Certified correlations of a spin-½ Heisenberg strip with five sites, one triangle and one pendant spin per cell

Each cell n ∈ ℤ has spins aₙ, bₙ, cₙ, dₙ and fₙ of length ½ (ħ = 1), and

H = Σₙ [aₙ·bₙ + bₙ·cₙ + aₙ·cₙ − cₙ·dₙ − dₙ·aₙ₊₁ − dₙ·fₙ].

Bound the mean of O = bₙ·dₙ, averaged over n, in every ground state, and then other correlations.

Bounds are rounded outwards (lower ones down, upper ones up). Widths come from the printed bounds.

The spectrum of O runs from −0.75 to 0.25. A matrix-product state of bond dimension χ = 48 has energy at most U = −1.4355 per cell. A ground state of H is a trial state for H + tΣₙO, so if that operator's energy is at least L(t), then t⟨O⟩ ≥ L(t) − U.

For t = 0.25, that operator is the sum of the translates of

K = a₂·b₂ + b₂·c₂ + a₂·c₂ − c₂·d₂ − d₁·a₂ − 0.15 d₁·f₁ − 0.85 d₂·f₂ + 0.25 b₂·d₂.

The sectors of K begin at −1.535 for total spin ½, −1.534 for 3/2, −1.449 for 5/2 and 0.0625 for 7/2. So ⟨O⟩ ≥ (−1.535 + 1.4355)/0.25 ≥ −0.398.

For t = −0.25, take

K = a₂·b₂ + b₂·c₂ + a₂·c₂ − c₂·d₂ − d₁·a₂ − d₁·f₁ − 0.25 b₂·d₂.

The sectors of K begin at −1.47803 for total spin 0, −1.439 for 1, −1.350 for 2 and −0.0625 for 3. So ⟨O⟩ ≤ (−1.479 + 1.4355)/(−0.25) ≤ 0.174.

Averaged over translations, any state's density matrix on the consecutive sites a₁, b₁, c₁, d₁, f₁, a₂, b₂, c₂, d₂, f₂, a₃ (written a₁…a₃) has equal marginals on its first and last six spins. Minimizing the energy over all such matrices, at round values of t picked with hindsight from the optimization below, gives:

t | L(t) | ⟨O⟩
−0.2 | −1.4412 | ≤ 0.029
−0.1 | −1.4303 | ≤ −0.052
−0.05 | −1.4343 | ≤ −0.024
0.05 | −1.4506 | ≥ −0.302
0.1 | −1.4616 | ≥ −0.261
0.2 | −1.4886 | ≥ −0.266

With t optimized for each side (in places only coarsely), and shown rounded, the interval closes as follows. Each row rests on separate certificates, which are not printed. Widths are fractions of the operator's spectral range.

best cluster tried of each length, by L(0) | L(0) | best t found (lower, upper) | ⟨O⟩ | width | time
d₁…d₂ | −1.479 | 0.457, −0.1125 | −0.559 to 0.122 | 68% | 0.4 s
d₁…f₂ | −1.458 | 0.257, −0.1509 | −0.396 to 0.114 | 51% | 0.09 s
c₁…f₂ | −1.450 | 0.208, −0.134 | −0.384 to 0.012 | 40% | 0.1 s
a₁…d₂ | −1.4449 | 0.19, −0.097 | −0.293 to −0.020 | 27% | 0.3 s
a₁…f₂ | −1.4430 | 0.156, −0.0993 | −0.279 to −0.036 | 24% | 0.7 s
a₁…a₃ | −1.4413 | 0.13075, −0.10 | −0.258 to −0.052 (valid, but perhaps not optimal) | 21% | 8 s

Without any U, a₁…a₃ allows −0.75 to 0.25; with U = −1.12499 (χ = 1), −0.676 to 0.25; with U = −1.407 (χ = 2), −0.377 to 0.171; with U = −1.4259 (χ = 4), −0.312 to 0.036; with U = −1.4333 (χ = 8), −0.278 to −0.028 (valid, but not optimal).

The same method bounds other means. The last two columns, from the density matrix that gives L(0) and from the trial state, are uncertified.

operator | spectral range | proved on a₁…a₃ | width | at L(0) | trial state
aₙ·bₙ | 1 | −0.436 to −0.114 | 32% | −0.284 | −0.290
aₙ·cₙ | 1 | −0.294 to −0.060 | 23% | −0.184 | −0.150
cₙ·dₙ | 1 | 0.211 to 0.244 | 3.3% | 0.231 | 0.228
dₙ·fₙ | 1 | 0.238 to 0.25 | 1.2% | 0.249 | 0.249
fₙ·aₙ₊₁ | 1 | 0.193 to 0.244 | 5.1% | 0.226 | 0.223
bₙ·dₙ | 1 | −0.258 to −0.052 (valid, but perhaps not optimal) | 21% | −0.164 | −0.177
fₙ·bₙ₊₁ | 1 | −0.254 to −0.051 | 20% | −0.155 | −0.153
aₙ·dₙ | 1 | −0.228 to −0.059 | 17% | −0.154 | −0.122
cₙ·aₙ₊₁ | 1 | 0.155 to 0.214 | 5.9% | 0.187 | 0.181